Error bounds on the spin population of Ga in GaSe

GaSe has a bond of 2.23 Å, with z pointing from Ga to Se. Ĥ is the Coulomb Hamiltonian of 9 electrons (56 more are frozen) in 8 orbitals: 13σ² 14σ² 7π⁴ 15σ¹ of Hartree–Fock (ROHF) in cc-pVTZ, and the 3 virtual combinations closest to the STO-3G space. Its rounded integrals define a finite-basis problem, not the continuum one. Energies are in mEh, with totals counted from E(ROHF) = −4323.192 Eh. The spin-averaged Fock levels are 13σ −836 (83% on Se), 14σ −470 (56% on Ga), 7π −330 (86% on Se), 15σ −200 (71% on Ga), 8π 112 (87% on Ga) and 16σ 338 (58% on Ga). Percentages are uncertified weights of orbitals on atoms and, below, of vectors in excitations i → a of the ROHF determinant (only the largest are listed).

ψ is the lowest of 616 ²A₁ states (in C₂v), and A is the spin population of Ga, n↑ − n↓ on that atom for the largest S_z. Operators are projected on these states. Atomic orbitals are the valence STO-3G functions, projected on the active orbitals and Löwdin-orthogonalized. Enclose ⟨A⟩ in ψ from the means E, a and standard deviations σ, Δ of Ĥ, A in trial states φ: Ritz vectors in the Hartree–Fock determinant's Krylov spaces. A sharp floor under the second level may be used. Bounds are rounded outwards. Widths are taken from the printed bounds; other table entries, intermediate steps and diagnostics use unrounded values.

As an exception, ratios quoted in the text come from the printed numbers. Bounds on sin θ are rounded up, and the worst-case cos θ down.

The one-electron matrix of n↑ has the rounded eigenvalues 0 (×4), 1 (×4). Filling the unrounded ones from either end with 5 up spins and 4 down spins gives A₋ = −3 ≤ A ≤ A₊ = 4. The determinant's Δ² = 0.677² is 34% 7π → 8π, 23% 14σ → 15σ and 22% 15σ → 16σ, and its σ² = 201² is 16% 7π² → 8π², 14% 14σ → 16σ and 12% 14σ 7π → 15σ 8π. The second ²A₁ level (62% 14σ → 15σ), rounded down, is β = 80. A verified Cholesky factorization of Ĥ − β plus a rank-one term proves that only ψ lies below it (this step needs the whole matrix, and is not timed below).

Write ψ = φ cos θ + χ sin θ, with χ ⊥ φ. Any admixture of levels above β adds to the spread of φ's energy, so (Temple, Eckart) tan θ ≤ σ/(β − E), which for Krylov 2 is 104.8/(80 + 40.6): at worst, sin θ = 0.657 and cos θ = 0.7538. If B ⪰ 0 has mean b in φ, Cauchy–Schwarz gives ⟨B⟩ ≥ ⟨ψ|B|φ⟩²/b ≥ (b cos θ − Δ sin θ)²/b for a positive bracket (Weinhold). Here a = 0.672 and Δ = 0.7096. For B = A + 3 the bracket is 3.672×0.7538 − 0.7096×0.657 = 2.302, so ⟨A⟩ ≥ −3 + 2.302²/3.672 ≈ −1.56. For B = 4 − A the bracket is 3.328×0.7538 − 0.7096×0.657 = 2.042, so ⟨A⟩ ≤ 4 − 2.042²/3.328 ≈ 2.75.

The same steps for each trial state, with the milliseconds taken to find it, give:
φ | dimension | ms | E | σ | a | Δ | sin θ ≤ | lower | upper
ROHF | 1 | <0.1 | 0.0 | 201 | 0.703 | 0.677 | 0.929 | −2.86 | 3.90
Krylov 2 | 2 | 0.5 | −40.6 | 105 | 0.672 | 0.710 | 0.657 | −1.56 | 2.75
Krylov 4 | 4 | 0.8 | −49.3 | 42.8 | 0.654 | 0.726 | 0.315 | −0.13 | 1.41
Krylov 6 | 6 | 1 | −50.9 | 27.8 | 0.649 | 0.737 | 0.208 | 0.19 | 1.09
Krylov 8 | 8 | 2 | −51.4 | 12.3 | 0.652 | 0.745 | 0.0933 | 0.48 | 0.82
Krylov 12 | 12 | 2 | −51.6 | 3.09 | 0.661 | 0.747 | 0.0236 | 0.623 | 0.698
Krylov 16 | 16 | 3 | −51.6 | 1.33 | 0.671 | 0.747 | 0.0102 | 0.655 | 0.687
Krylov 24 | 24 | 4 | −51.6 | 0.0726 | 0.6729 | 0.747 | 0.000552 | 0.6721 | 0.6738

The ROHF value, 0.70349, is first excluded by Krylov 12, and Krylov 24 proves that correlation in this space lowers ⟨A⟩ by 0.0296 to 0.0314. ⟨A⟩ is positive, as Krylov 6 is the first to prove. The width at Krylov 24 is 5.6% of 0.0306, the distance from ROHF's 0.7035 to the uncertified true 0.6729.

Diagonalization (uncertified) gives E₀ = −51.59 and ⟨A⟩ = 0.67290, and locates the slack. For some of the trial states, the table compares the bound on sin θ that an exact E₀ would allow with the true value, and then shows what the error χ is made of and how much it changes ⟨A⟩:
φ | E − E₀ | Eckart's √((E − E₀)/(β − E₀)) | true sin θ | χ | unsigned cosine of χ and (A − a)φ | linear term, sin 2θ ⟨χ, Aφ⟩ | ⟨A⟩ − a
Krylov 2 | 11 | 0.29 | 0.15 | 52% singles | 0.033 | −0.0072 | 0.00048
Krylov 4 | 2.3 | 0.14 | 0.088 | 73% singles | 0.12 | 0.016 | 0.019
Krylov 6 | 0.73 | 0.075 | 0.048 | 78% singles | 0.32 | 0.023 | 0.023
Krylov 8 | 0.15 | 0.034 | 0.023 | 77% singles | 0.60 | 0.020 | 0.020
Krylov 12 | 0.017 | 0.012 | 0.0097 | 93% singles | 0.82 | 0.012 | 0.012

At Krylov 4, the bound on sin θ is 3.6 times the truth: it allows for an error only 132 above E₀, while the root-mean-square excitation is 488.

With Krylov 24's sin θ ≤ 0.000552, other observables are bounded too:
observable | range | ROHF | a | Δ | lower | upper
mean square charge of Ga, (n − 3)², where n counts the electrons in its valence atomic orbitals | [0, 25] | 1.0618 | 0.6722 | 0.892 | 0.6712 | 0.6733
dipole moment μ_z, Σqz over all charges q, about the centre of nuclear charge (in D) | [−23.9, 58.4] | −4.309 | −3.160 | 7.87 | −3.169 | −3.151

Varying Ga–Se, with new orbitals, Krylov 24 gives:
Ga–Se | β − E | σ | sin θ ≤ | range | a | Δ | lower | upper
1.90 Å | 168 | 0.0236 | 0.000141 | [−3, 4] | 0.84741 | 0.754 | 0.84720 | 0.84763
2.23 Å | 132 | 0.0726 | 0.000552 | [−3, 4] | 0.6729 | 0.747 | 0.6721 | 0.6738
2.60 Å | 115 | 0.0705 | 0.000613 | [−3, 4] | 0.3851 | 0.652 | 0.3843 | 0.3860
3.00 Å | 121 | 0.122 | 0.00101 | [−3, 4] | 0.2352 | 0.529 | 0.2340 | 0.2363
3.60 Å | 91 | 0.175 | 0.00192 | [−3, 4] | 0.1500 | 0.421 | 0.1483 | 0.1516

So ⟨A⟩ falls at each step from 1.90 Å to 3.60 Å.